A wire network of six cells at flux 2/5 per square

· · · 1 · · ·
2 · 1 1 1 3 ·
2 4 1 1 5 5 6

Equal digits mark the unit squares of one cell, and thin wires follow the cells' outlines. With f = 2/5 flux quanta per square, bound the lowest eigenvalue λ of (−i d/ds − a)², where a is the vector potential along a wire and junctions are Kirchhoff. In a superconductor, λ sets the Little–Parks shift of Tc.

Bounds are rounded outwards (lower ones down, upper ones up). Percentages come from the printed bounds.

From the picture's lower left corner, the junctions are at A(5, 2), B(1, 1), C(2, 1), D(5, 1), E(6, 1), F(1, 0), G(2, 0), H(4, 0), I(6, 0). A ring of length P whose flux is δ from an integer costs at least (2πδ/P)². Share out each wire's kinetic energy among rings:

cells enclosed | wires | P | flux | level | share | share×level ≥
1 | AC AD CG DH GH | 12 | 12/5 | π²/225 | 1/2 | 0.0219
2 | BF BF′ | 6 | 4/5 | π²/225 | 5/6 | 0.0365
3 | AD AE DE | 4 | 2/5 | π²/25 | 1/6 | 0.0657
4 | BC BF CG FG | 4 | 2/5 | π²/25 | 1/6 | 0.0657
5 | DE DH EI HI | 6 | 4/5 | π²/225 | 1/3 | 0.0146
6 | EI EI′ | 4 | 2/5 | π²/25 | 1/6 | 0.0657
1, 3, 5 | AC AE CG EI GH HI | 14 | 18/5 | 4π²/1225 | 1/3 | 0.0107
3, 5, 6 | AD AE DH EI′ HI | 10 | 8/5 | 4π²/625 | 1/6 | 0.0105
1, 2, 4, 5 | AC AD BC BF′ DE EI FG GH HI | 20 | 22/5 | π²/625 | 1/6 | 0.0026

No wire's shares may exceed 1 in all, and each wire collects share×level from every ring through it. The phase θ is for later.

wire | cells beside it | ℓ | θ = 2πf∫x dy | share used | cost per probability
AC | 1 | 6 | −4π/5 | 1 | 0.0219 + 0.0107 + 0.0026 = 0.0352
AD | 1, 3 | 1 | −4π | 1 | 0.0219 + 0.0657 + 0.0105 + 0.0026 = 0.1007
AE | 3 | 2 | −24π/5 | 2/3 | 0.0657 + 0.0107 + 0.0105 = 0.0869
BC | 4 | 1 | 0 | 1/3 | 0.0657 + 0.0026 = 0.0683
BF | 2, 4 | 1 | −4π/5 | 1 | 0.0365 + 0.0657 = 0.1022
BF′ | 2 | 5 | 4π/5 | 1 | 0.0365 + 0.0026 = 0.0391
CG | 1, 4 | 1 | −8π/5 | 1 | 0.0219 + 0.0657 + 0.0107 = 0.0983
DE | 3, 5 | 1 | 0 | 2/3 | 0.0657 + 0.0146 + 0.0026 = 0.0829
DH | 1, 5 | 2 | −16π/5 | 1 | 0.0219 + 0.0146 + 0.0105 = 0.0470
EI | 5, 6 | 1 | −24π/5 | 1 | 0.0146 + 0.0657 + 0.0107 + 0.0026 = 0.0936
EI′ | 6 | 3 | −28π/5 | 1/3 | 0.0657 + 0.0105 = 0.0762
FG | 4 | 1 | 0 | 1/3 | 0.0657 + 0.0026 = 0.0683
GH | 1 | 2 | 0 | 1 | 0.0219 + 0.0107 + 0.0026 = 0.0352
HI | 5 | 2 | 0 | 1 | 0.0146 + 0.0107 + 0.0105 + 0.0026 = 0.0384

The cheapest wire bounds the whole, so λ ≥ 0.0352, set by AC and GH. From above, London's trial state has constant modulus. If its phase winds (3, 1, 0, 0, 1, 0) times around the cells, its loop currents 2πj obey Kirchhoff's equations, with lengths as resistances and winding − flux as the source:

12j₁ − j₃ − j₄ − 2j₅ = 3 − 12/5
6j₂ − j₄ = 1 − 4/5
−j₁ + 4j₃ − j₅ = −2/5
−j₁ − j₂ + 4j₄ = −2/5
−2j₁ − j₃ + 6j₅ − j₆ = 1 − 4/5
−j₅ + 4j₆ = −2/5

Thus j ≈ (0.03826, 0.01905, −0.08652, −0.08567, 0.01565, −0.09609), and Σj×(right side) ≈ 0.1372. Times 4π², over the total length 29, this gives λ ≤ 0.1868. The windings (2, 1, 0, 0, 1, 0) give the next-lowest value, 0.2115.

Solving on each wire gives an exact count. The levels below k² number Σ⌊kℓ/π⌋ plus the negative pivots of the Hermitian matrix with diagonal Σ cot kℓ and off-diagonals −Σexp(iθ)/sin kℓ.

Here every kℓ is below π, so only the pivots count.

k | pivots, A to I | count
0.3498 | 3.35, 5.30, 2.89, 3.77, 5.47, 1.83, 0.402, 0.619, 0.075 | 0
0.3499 | 3.34, 5.30, 2.89, 3.77, 5.46, 1.83, 0.391, 0.570, −0.188 | 1

The count gives 0.122360 ≤ λ ≤ 0.122431. The rings reach 29% of that upper bound, and London's exceeds it by 53%.

The three methods at this and other fields:

flux f | rings' bound, best shares | λ | London's bound | windings
1/20 | 0.0163 | 0.0271 to 0.0272 | 0.0282 | (0, 0, 0, 0, 0, 0)
1/10 | 0.0235 | 0.0434 to 0.0435 | 0.0450 | (1, 0, 0, 0, 0, 0)
1/5 | 0.0322 | 0.102 to 0.103 | 0.153 | (1, 0, 0, 0, 1, 0)
3/10 | 0.0277 | 0.104 to 0.105 | 0.136 | (2, 1, 0, 0, 1, 0)
2/5 | 0.0377 | 0.122360 to 0.122431 | 0.187 | (3, 1, 0, 0, 1, 0)
1/2 | 0.0503 | 0.129 to 0.130 | 0.259 | (3, 1, 0, 1, 1, 1)